Two-mode Rabi model with a Kerr term: can a converged truncation be trusted?

A doublet (σz = ±1, σ₊ = σ₋† = |↑⟩⟨↓|) couples to untruncated oscillators a and b. In units of a's quantum,
H = a†a + b†b + 10σz + 0.0002a†²a² + 1.04(ab + a†b†)(σ₊ + σ₋).
Among the states that H connects to |0,2,↓⟩ (no quanta in a, two in b), the lowest level seems to settle when a few are kept. Is that plateau the sector's ground energy?

Bounds are rounded outwards (lower ones down, upper ones up). Gaps and percentages come from the printed numbers.

abσ₊ annihilates |0,2,↓⟩, and a†b†σ₊ and a†b†σ₋ alternately generate |0,2,↓⟩, |1,3,↑⟩, |2,4,↓⟩, |3,5,↑⟩, |4,6,↓⟩, …. In this chain d(n) = ⟨n|H|n⟩ and β(n) = ⟨n−1|H|n⟩², counting sites from 0.
|2j,2j+2,↓⟩: d(2j) = 2j + (2j+2) − 10 + 0.0002(2j)(2j−1) = 0.0008j² + 3.9996j − 8, β(2j) = 1.0816(2j+2)(2j).
|2j+1,2j+3,↑⟩: d(2j+1) = (2j+1) + (2j+3) + 10 + 0.0002(2j+1)(2j) = 0.0008j² + 4.0004j + 14, β(2j+1) = 1.0816(2j+3)(2j+1).
Thus d = −8, 14, −3.9996, 18.0012, 0.0024, 22.004, 4.006, 26.0084, … and β = 0, 3.2448, 8.6528, 16.224, 25.9584, 37.856, 51.9168, 68.1408, ….

Cut after sites 1, 2, 3, 4, 6 and 8, the chain gives the upper bounds −8.1465151, −8.1615730, −8.1645137, −8.1650126, −8.1651446 and −8.1651515.

Further along, a flat wave of alternating sign has about this energy:
n | (d(n) + d(n+1))/2 | β(n+1) | β(n+2) | mean d minus both √β
2 | 7.0008 | 16.224 | 25.9584 | −2.12
4 | 11.0032 | 37.856 | 51.9168 | −2.35
10 | 23.02 | 154.6688 | 181.7088 | −2.90
20 | 43.08 | 522.4128 | 571.0848 | −3.67
40 | 83.32 | 1906.8608 | 1998.7968 | −5.06
100 | 205 | 11251.8848 | 11473.6128 | −8.19
200 | 411 | 44132.5248 | 44570.5728 | −10.2
400 | 835 | 174789.8048 | 175660.4928 | −2.20
1000 | 2203 | 1085929.6448 | 1088098.2528 | 118

For any weight q > 0, a link can lower the energy by at most qψ(n)² + (β/q)ψ(n−1)², by a completed square. So H ≥ diag R, with R(n) = d(n) − q(n) − β(n+1)/q(n+1) and q(0) = 0. The weights q(2j) = 1.04(2j+2) and q(2j+1) = 1.04(2j+3) give, for n ≥ 1,
R(2j) = 0.0008j² + 3.9996j − 8 − 1.04(2j+2) − 1.04(2j+1) = 0.0008j² − 0.1604j − 11.12,
R(2j+1) = 0.0008j² + 4.0004j + 14 − 1.04(2j+3) − 1.04(2j+2) = 0.0008j² − 0.1596j + 8.8.
So the lowest energy is E ≥ R(200) = −19.16.

Now keep up to 425 sites exact. Positive Schur pivots on those sites prove each lower bound. With S = d(0) − E ≈ 1.07:
last site kept | lower (pivots) | upper (chain cut there) | gap/S | time
53 | −19.2 (tail) | −8.1 | 10 | 10 ms
103 | −19.2 (tail) | −8.1 | 10 | 10 ms
171 | −19.2 (tail) | −8.2 | 10 | 20 ms
249 | −18.67 (tail) | −9.04 | 9.0 | 20 ms
334 | −15.49 (tail) | −9.07 | 6.0 | 40 ms
424 | −9.0725933573 | −9.0725933572 | 9.3e-11 | 40 ms
(tail): set by the least R further out.

So the plateau is misleading: E lies at least 0.9074 below −8.1651515. The last trial state peaks on site 196, |196,198,↓⟩, with ⟨a†a⟩ ≈ 198, ⟨b†b⟩ ≈ 200 and ⟨σz⟩ ≈ −0.024, where the chain cut after site 8 has ⟨a†a⟩ ≈ 0.0215, ⟨b†b⟩ ≈ 2.02 and ⟨σz⟩ ≈ −0.983 (uncertified). The first bound is short by 943% of S.